The bottom of a frustrated band on an infinite decorated chain of four sites per cell

The operator cᵢ† puts a particle on site i. H is the sum of h over all shifts of the site numbers by multiples of 4. Enclose the lowest one-particle energy E₀ for
  (a) h = (2c₁†c₂ + 2c₁†c₃ + c₂†c₃ + c₂†c₅ + c₃†c₄ + 2c₃†c₆ + h.c.) + 2c₄†c₄
  (b) h = (2c₁†c₂ − c₁†c₃ − c₂†c₃ + 2c₂†c₅ + 2c₃†c₄ + 2c₃†c₆ + h.c.) + c₁†c₁ + c₂†c₂ + c₃†c₃ + 2c₄†c₄
  (c) h = (c₁†c₂ + 2c₁†c₃ + c₂†c₃ + 2c₂†c₅ + 2c₃†c₄ + 2c₃†c₆ + h.c.)
  (d) h = (c₁†c₂ + c₁†c₃ + c₂†c₃ + c₂†c₅ + c₃†c₄ + c₃†c₆ + h.c.) − c₂†c₂ + c₃†c₃ − c₄†c₄

Bounds, including intermediate ones, are rounded outwards (lower ones down, upper ones up). Percentages come from the rounded numbers as printed.

(a) For amplitudes that gain a phase z = exp(ik) per cell, H becomes
  [0, 2 + z⁻¹, 2, 0]
  [2 + z, 0, 1 + 2z⁻¹, 0]
  [2, 1 + 2z, 0, 1]
  [0, 0, 1, 2]
Making every hopping negative can only lower E₀, as replacing ψ by |ψ| shows. The least ratio Hψ/ψ of any positive ψ is then a lower bound (Barta). With all hoppings negative and z = 1, (7, 8, 7, 1) goes to (−38, −42, −39, −5), so E₀ ≥ −39/7 ≥ −5.58.

With the true signs, and x = cos k in [−1, 1], the leading minors of H + 3.9 are
  3.9
  −4x + 10.21 ≥ 6.21, least at x = 1
  16x² − 11.2x + 4.719 ≥ 2.759, least at x = 0.35
  94.4x² − 62.08x + 17.6321 ≥ 7.4257, least at x ≈ 0.329
The last is never negative and the others are positive, so by Sylvester's criterion E₀ ≥ −3.9. But det(H + 3.8) = 92.8x² − 56.32x + 0.2576 is −8.2864 at x = 0.3, so a level lies below −3.8.

Hence −3.9 ≤ E₀ ≤ −3.8, a gap of 2.3% of the upper bound's depth below the spectrum's mean (at 1/2). Numerically (uncertified) E₀ ≈ −3.8541, so the upper bound has 54% of the slack.

(b) Now H(z) is
  [1, 2 + 2z⁻¹, −1, 0]
  [2 + 2z, 1, −1 + 2z⁻¹, 0]
  [−1, −1 + 2z, 1, 2]
  [0, 0, 2, 2]
With all hoppings negative and z = 1, (5, 6, 5, 2) goes to (−24, −29, −22, −6), so E₀ ≥ −29/6 ≥ −4.84.

With the true signs, the leading minors of H + 3.6 are
  4.6
  −8x + 13.16 ≥ 5.16, least at x = 1
  −16x² − 22.4x + 44.936 ≥ 6.536, least at x = 1
  −89.6x² − 93.44x + 199.0016 ≥ 15.9616, least at x = 1
So E₀ ≥ −3.6. But det(H + 3.5) = −88x² − 89x + 171.6875 is −5.3125 at x = 1, so a level lies below −3.5.

Hence −3.6 ≤ E₀ ≤ −3.5, a gap of 2.1% of the upper bound's depth below the spectrum's mean (at 5/4). Numerically E₀ ≈ −3.5260, so the lower bound has 74% of the slack.

(c) Now H(z) is
  [0, 1 + 2z⁻¹, 2, 0]
  [1 + 2z, 0, 1 + 2z⁻¹, 0]
  [2, 1 + 2z, 0, 2]
  [0, 0, 2, 0]
With all hoppings negative and z = 1, (8, 9, 9, 4) goes to (−45, −51, −51, −18), so E₀ ≥ −17/3 ≥ −5.67.

With the true signs, the leading minors of H + 4.5 are
  4.5
  −4x + 15.25 ≥ 11.25, least at x = 1
  32x² − 20x + 16.125 ≥ 13, least at x ≈ 0.313
  144x² − 74x + 11.5625 ≥ 2.0555, least at x ≈ 0.257
So E₀ ≥ −4.5. But det(H + 4.4) = 140.8x² − 68.48x − 6.4704 is −14.5344 at x = 0.2, so a level lies below −4.4.

Hence −4.5 ≤ E₀ ≤ −4.4, a gap of 2.3% of the upper bound's depth below the spectrum's mean (at 0). Numerically E₀ ≈ −4.4884, so the upper bound has 88% of the slack.

(d) Now H(z) is
  [0, 1 + z⁻¹, 1, 0]
  [1 + z, −1, 1 + z⁻¹, 0]
  [1, 1 + z, 1, 1]
  [0, 0, 1, −1]
With all hoppings negative and z = 1, (6, 8, 5, 2) goes to (−21, −30, −19, −7), so E₀ ≥ −19/5 = −3.8.

With the true signs, the leading minors of H + 3 are
  3
  −2x + 4 ≥ 2, least at x = 1
  4x² − 10x + 8 ≥ 2, least at x = 1
  8x² − 18x + 12 ≥ 2, least at x = 1
So E₀ ≥ −3. But det(H + 2.9) = 7.6x² − 16.24x + 7.8691 is −0.7709 at x = 1, so a level lies below −2.9.

Hence −3 ≤ E₀ ≤ −2.9, a gap of 3.8% of the upper bound's depth below the spectrum's mean (at −1/4). Numerically E₀ ≈ −2.9303, so the lower bound has 70% of the slack.